Temple's bound for an excited level of He₃H₅¹⁰⁺ as a piece of the honeycomb lattice

Nuclei 1–8, of charges 1, 2, 2, 2, 1, 1, 1, 1, are fixed in the xy plane at (0,2), (2,2), (3,1), (3,3), (5,1), (5,3), (6,0) and (6,4), with x in units of 0.5 and y in units of 0.5√3. An electron in ℝ³, at distances r₁, …, r₈ from them, has H = −½Δ − 1/r₁ − 2/r₂ − 2/r₃ − 2/r₄ − 1/r₅ − 1/r₆ − 1/r₇ − 1/r₈ in atomic units. We enclose the lowest level E that transforms like z under C₂v, about the centroid, from a trial function's mean ⟨H⟩ and variance σ².

Bounds are rounded outwards (lower ones down, upper ones up), and gaps come from the printed numbers. Each basis's ⟨H⟩ and Eckart's numerator are rounded up, and ρ and Eckart's denominator down.

The point group C₂v makes the sites within {3,4}, {5,6} and {7,8} equivalent. The distances, which the sums use unrounded, are
site | to 1 | to 2 | to 3 | to 4 | to 5 | to 6 | to 7 | to 8 | others' charge/distance, summed
1 | 0 | 1 | 1.73 | 1.73 | 2.65 | 2.65 | 3.46 | 3.46 | 5.64
2 | 1 | 0 | 1 | 1 | 1.73 | 1.73 | 2.65 | 2.65 | 6.91
3 | 1.73 | 1 | 0 | 1.73 | 1 | 2 | 1.73 | 3 | 6.14
5 | 2.65 | 1.73 | 1 | 2 | 0 | 1.73 | 1 | 2.65 | 6.49
7 | 3.46 | 2.65 | 1.73 | 3 | 1 | 2.65 | 0 | 3.46 | 4.53

All trial functions below have E's symmetry. If ρ is at most the next level of that symmetry, then ⟨(H−E)(H−ρ)⟩ ≥ 0, so E ≥ ⟨H⟩ − σ²/(ρ − ⟨H⟩) once ⟨H⟩ < ρ. Birman–Schwinger with N Sturmian shells on each of the 8 sites and a bounded tail certifies these floors under the first three such levels:
N | lowest | second | third | time
2 | −8.40 | −7.73 | −7.44 | 20 ms
4 | −5.91 | −4.62 | −3.91 | 20 ms
6 | −5.68 | −4.31 | −3.53 | 50 ms
8 | −5.65 | −4.28 | −3.49 | 0.1 s
12 | −5.65 | −4.27 | −3.48 | 1.7 s
13 | −5.642 | −4.262 | −3.471 | 2.9 s
So take ρ = −4.27.

Now give each site Gaussians with exponents 0.04×2.5ʲ, j = 0–16 for p, 0–7 for d and 2–5 for f, and keep their combinations of that symmetry; the interval integrals take 26 s. Temple uses the Ritz vector, and Lehmann's bound is Temple's maximized over the basis, which grows in j or in angular momentum, whichever gives the smaller σ². The split is the percentage of σ² within 0.06 of a site, from 0.06 to 0.6, and beyond 0.6 (uncertified).
basis | size | ⟨H⟩ | σ² ≤ | split | Temple | Lehmann | its gap/(−E)
p, j≤4 | 25 | −5.575 | 0.433 | 1/47/52 | −5.91 | −5.86 | 5.1%
pd, j≤4 | 65 | −5.628 | 0.237 | 1/75/24 | −5.81 | −5.77 | 2.5%
pd, j≤6 | 91 | −5.6386 | 0.0405 | 7/49/44 | −5.669 | −5.666 | 0.49%
pdf, j≤6 | 143 | −5.6402 | 0.0203 | 15/80/5 | −5.656 | −5.654 | 0.24%
pdf, j≤8 | 161 | −5.64040 | 0.00221 | 47/24/29 | −5.6421 | −5.6420 | 0.028%
pdf, j≤11 | 176 | −5.640409 | 0.000862 | 4/21/75 | −5.64104 | −5.64094 | 0.0094%
pdf, j≤16 | 201 | −5.640409 | 0.000845 | 2/21/77 | −5.64103 | −5.64093 | 0.0092%
In the last row Temple's bound is 0.000845/1.37 ≈ 0.00062 under ⟨H⟩, and beats the Sturmian floor −5.642.

Raising the top exponent from 9.8 to 61 divides σ² by 9.2 and lifts Temple's bound by 0.014, while the unrounded ⟨H⟩ moves by 0.0001.

Leaving out some of the 201 functions moves the two unrounded bounds as follows:
left out | ⟨H⟩ rises by | Lehmann falls by
j>8 | 1.3×10⁻⁶ | 0.0010
exponents up to 0.1 | 7.0×10⁻⁶ | 2.8×10⁻⁵
d | 0.0089 | 0.030
f | 0.0017 | 0.0089
those on {1} | 9.4×10⁻⁵ | 0.00098
those on {2} | 0.010 | 0.025
those on {3,4} | 0.0091 | 0.091
those on {5,6} | 0.00098 | 0.0022
those on {7,8} | 3.6×10⁻⁵ | 0.00026

The second level's floor from N = 2, −7.73, is under E itself and can't serve as ρ. With ρ = −4.62 from N = 4, Temple's last gap would be 0.00083 in place of 0.00062. Lehmann's method with two levels under ρ = −3.48 gives E ≥ −5.64073. Its floor for the second level of this symmetry, with the second Ritz value, puts that level in [−4.26143, −4.26050], which is [1.3789, 1.3803] above E. By Eckart's inequality, at most (⟨H⟩ − E)/(ρ − E) ≤ 0.00033/1.37 ≤ 0.00025 of the last Ritz vector's squared norm lies outside the true state. Altogether −5.64073 ≤ E ≤ −5.640409.